Glauber dynamics of the Ising model with mixed couplings on the honeycomb bilayer

Every site of the honeycomb bilayer (each site has 3 in-plane bonds and 1 interlayer bond) has a spin + or −. A configuration's weight has a factor 2/3 per in-plane bond with equal spins and 2 per interlayer bond with equal spins. At rate 1 each site is redrawn given the rest. Bound the generator's least nonzero decay rate Δ, for all large periodic systems whose sides are multiples of 6 cells.

All bounds and ranges are rounded outwards (lower limits down, upper ones up). The percentage width comes from the printed bounds.

Dobrushin's bound. A one-site difference between two coupled copies heals at rate 1. It spreads to a neighbour no faster than its influence, the total variation by which it changes that neighbour's law. So Δ ≥ 1 − Σ influence. Throughout, outside neighbours are treated as independent, even if shared or adjacent, which only adds cases. A site's law, as one neighbour (the partner) changes, with one row for each value of its odds:
other neighbours | odds +:− without the partner | P(+) if the partner is +, − | influence
in-plane bond:
in-plane ++, interlayer + | 8:9 | 16/43, 4/7 | 60/301
in-plane ++, interlayer − | 2:9 | 4/31, 1/4 | 15/124
in-plane +−, interlayer + | 2:1 | 4/7, 3/4 | 5/28
in-plane +−, interlayer − | 1:2 | 1/4, 3/7 | 5/28
in-plane −−, interlayer + | 9:2 | 3/4, 27/31 | 15/124
in-plane −−, interlayer − | 9:8 | 3/7, 27/43 | 60/301
interlayer bond:
in-plane +++ | 8:27 | 16/43, 4/31 | 324/1333
in-plane ++− | 2:3 | 4/7, 1/4 | 9/28
in-plane +−− | 3:2 | 3/4, 3/7 | 9/28
in-plane −−− | 27:8 | 27/31, 27/43 | 324/1333
Here 1 − (3·60/301 + 1·9/28) gives Δ ≥ 97/1204.

Pairs. Minus the generator is a sum H of projectors hₓ = 1 − (conditional average over site x), which commute unless adjacent, so H² ≥ H + Σ{h,h′} over bonds. Also {h,h′} ≥ −c(h + h′), with c the two sites' maximal correlation given the rest. The largest distinct values:
bond | their odds without each other | joint weights | c²
in-plane | 8:9, 8:9 | [[64,108], [108,81]] | 6480²/(172·189·172·189) = 3600/90601
interlayer | 2:3, 2:3 | [[4,3], [3,9]] | 27²/(7·12·7·12) = 81/784
So the largest c on each bond equals the largest influence, and this gains nothing on Dobrushin.

The coefficient of h may depend on the other sites, which h leaves alone. An exact check shows {h,h′} + ah + a′h′ ≥ 0 with these a, listed by the site's odds without its partner, for partner +, −:
in-plane bond: 8:9 → 0.214, 0.188; 9:2 → 0.119, 0.137; 9:8 → 0.188, 0.214; 2:9 → 0.137, 0.119; 2:1 → 0.172, 0.196; 1:2 → 0.196, 0.172
interlayer bond: 8:27 → 0.204, 0.435; 27:8 → 0.435, 0.204; 2:3 → 0.314, 0.335; 3:2 → 0.335, 0.314
Over its bonds, a site's a add up, for example, to 3·0.214 + 0.204 = 0.846 amid in-plane +++, interlayer +; 3·0.137 + 0.435 = 0.846 amid in-plane +++, interlayer −; 0.188 + 2·0.172 + 0.314 = 0.846 amid in-plane ++−, interlayer +; 0.119 + 2·0.196 + 0.335 = 0.846 amid in-plane ++−, interlayer −; 0.119 + 2·0.196 + 0.335 = 0.846 amid in-plane +−−, interlayer +; 0.188 + 2·0.172 + 0.314 = 0.846 amid in-plane +−−, interlayer −; 3·0.214 + 0.204 = 0.846 amid in-plane −−−, interlayer −. The largest possible sum is 0.846, so Δ ≥ 0.154.

Clusters. A semidefinite program shares the products in H² among the bonds and the connected sets of k sites, so that each set's Σb{h,h′} + Σah is ≥ 0 for every boundary. Then Δ ≥ 1 − Σa, summed over the sets that contain a site.
k | shapes | boundary cases | Δ ≥ (each a constant) | Δ ≥ (each a depends on the neighbours) | unknowns in the latter | seconds
2 | 2 | 31 | 0.0805 | 0.156 | 20 | 0.02
3 | 2 | 187 | 0.112 | 0.172 | 81 | 0.2
4 | 6 | 1097 | 0.149 | 0.186 | 207 | 9.7
Without the positive products of non-neighbours, k = 4 gives 0.180.

Upper bound. Δ ≤ ⟨H²⟩/⟨H⟩ for any test function. Take Σεₓuₓ, with u = 1, −1 on +, − and ε changing sign across in-plane bonds only. With dₓ = hₓuₓ, the ratio is 1 + 2Σ_bonds Re(ε*ε′)⟨dd′⟩/Σ_sites |ε|²⟨d²⟩. Each average lies between its extremes over all boundary conditions of a surrounding patch:
patch | ⟨d²⟩ | ⟨dd′⟩ in-plane | ⟨dd′⟩ interlayer | Δ ≤
8 sites (0.02 s) | 0.708 to 0.799 | 0.102 to 0.144 | −0.244 to −0.202 | 0.365
10 sites (0.02 s) | 0.717 to 0.798 | 0.109 to 0.138 | −0.244 to −0.207 | 0.331
14 sites (0.04 s) | 0.733 to 0.791 | 0.116 to 0.133 | −0.242 to −0.215 | 0.289
20 sites (0.6 s) | 0.757 to 0.783 | 0.119 to 0.131 | −0.236 to −0.224 | 0.258
Per cell, the last is 1 + (−12·0.119 − 4·0.224)/(4·0.783). So 0.186 ≤ Δ ≤ 0.258, a width of 28% of the upper bound.